Closed-form bounds for a C₂₁H₁₅ radical with four hexagons in the Hubbard model

The molecule is C₂₁H₁₅, with the SMILES [CH2]c1cccc(-c2ccc3ccc4ccccc4c3c2)c1. Its 21 carbons, numbered in that order, have one π orbital each, and the 24 bonds are 1–2–…–20, 2–21, 6–21, 7–20, 10–19 and 13–18. The Hamiltonian is H = −t Σ hᵢⱼ + U Σ nᵢ↑nᵢ↓, where hᵢⱼ = Σσ (c†ᵢσ cⱼσ + h.c.) hops along a bond. Here t = 1 and U = 4, so energies are in units of t.

We bracket E₀, the lowest energy of this finite lattice model with 21 π electrons, from the bond graph and its spectrum. Working figures are rounded, while bounds come from interval arithmetic.

Bounds are rounded outwards (lower ones down, upper ones up), and working figures to the nearest. Gaps and percentages come from the printed bounds, and a percentage after “at least” is rounded down.

The graph is bipartite, with the 11 atoms 1, 3, 5, 7, 9, 11, 13, 15, 17, 19 and 21 on one sublattice and 10 on the other, so by Lieb's theorem the ground state has spin 1/2. Its adjacency matrix A has one zero eigenvalue, and the others are ±x, where y = x² solves y¹⁰ − 24y⁹ + 242y⁸ − … + 175 = 0. So x = 2.46835, 2.23224, 1.93849, 1.61643, 1.37676, 1.26526, 1.16823, 0.89629, 0.76839 and 0.54671. Dropping the repulsion gives E₀ ≥ −2Σx ≥ −28.555.

At half filling the repulsion equals 2Σ(nᵢ − 1)². Shared equally among each atom's bonds, it leaves 24 dimers, whose lowest states are singlets at w/2 − √(w²/4 + 4), with w the mean of 4/degree over the two ends.

degrees | bonds | w | energy ≥
1 and 3 | 1 | 8/3 | −1.0704
2 and 2 | 7 | 2 | −1.2361
2 and 3 | 12 | 5/3 | −1.3334
3 and 3 | 4 | 4/3 | −1.4416

These add up to −31.4903, worse than dropping the repulsion. Give each atom all of its repulsion and half of each hop. Its d neighbours act as one orbital with hopping √d/2, so that star's lowest energy is 1 − √(1 + d). With one of degree 1, 13 of degree 2 and seven of degree 3, E₀ ≥ −0.4143 − 13×0.7321 − 7×1.0000 = −16.9316.

Langer and Mattis's bound splits H − 21 by spin, into two copies of Tσ + Σsᵢ(nᵢσ − ½), where Tσ is one spin's hopping and sᵢ = 2nᵢ,−σ − 1 = ±1 is conserved. With s the diagonal matrix of those signs, each is at least −½tr√(A² + 1 − (As + sA)). Changing sign on one sublattice reverses only the last term, so by concavity it can be dropped:
E₀ ≥ 21 − tr√(A² + 1) ≈ 21 − 2(2.6632 + 2.4460 + 2.1812 + 1.9007 + 1.7016 + 1.6127 + 1.5378 + 1.3429 + 1.2611 + 1.1397) − 1 = −15.5738, and the certified bound is E₀ ≥ −15.574.

For upper bounds, let the two spins fill the negative levels of −A with opposite staggered potentials ±Δ. At Δ = 1.5, with ω = √(x² + Δ²), each eigenvalue ±x contributes −x²/ω to the hopping energy and Δ/ω to the total staggered moment.

x | eigenvalues | ω | x²/ω | Δ/ω
2.46835 | 2 | 2.8884 | 2.1094 | 0.5193
2.23224 | 2 | 2.6894 | 1.8528 | 0.5577
1.93849 | 2 | 2.4511 | 1.5331 | 0.6120
1.61643 | 2 | 2.2052 | 1.1849 | 0.6802
1.37676 | 2 | 2.0360 | 0.9310 | 0.7367
1.26526 | 2 | 1.9624 | 0.8158 | 0.7644
1.16823 | 2 | 1.9013 | 0.7178 | 0.7889
0.89629 | 2 | 1.7474 | 0.4597 | 0.8584
0.76839 | 2 | 1.6854 | 0.3503 | 0.8900
0.54671 | 2 | 1.5965 | 0.1872 | 0.9396
0.00000 | 1 | 1.5000 | 0.0000 | 1.0000

The hopping energy is −20.2840, and the moment per atom is m = 0.74735. Each atom's double occupancy is (1 − mᵢ²)/4, and uneven moments only lower the total, so this spin-density wave's repulsion is at most 21(1 − m²) ≈ 9.2708, and E₀ ≤ −11.013. A self-consistent unrestricted determinant reaches −11.065, with |n↑ − n↓| = 0.89 (1), 0.78 (21), 0.77 (3, 5, 9, 11, 12, 14, 20), 0.76 (4, 8, 15, 16, 17), 0.68 (6, 7, 18, 19) and 0.67 (2, 10, 13) on the atoms in brackets.

A product of singlets puts the six-electron ground state on the hexagons {2, 3, 4, 5, 6, 21}, {7, 8, 9, 10, 19, 20} and {13, 14, 15, 16, 17, 18} (at most −3.6687 each) and the two-electron one on 11–12 (2 − √8 = −0.8284), and leaves one electron on atom 1. The other five bonds average to zero, so E₀ ≤ −11.834.

With the product of singlets, −15.574 ≤ E₀ ≤ −11.834, a gap of 32% of that state's binding energy from separate atoms. A matrix-product state of bond dimension 200 reaches −13.451, so at least 43% of that gap is on the upper side. The ground state is also a trial state at any other U′, with energy E₀ + (U′ − 4)D, where D = Σ⟨nᵢ↑nᵢ↓⟩. Langer and Mattis's bound is −22.215 at U′ = 1.5 and −9.652 at U′ = 8.5, so (−9.652 + 13.451)/4.5 ≤ D ≤ (−13.451 + 22.215)/2.5. The mean double occupancy D/21 therefore lies between 0.040 and 0.167.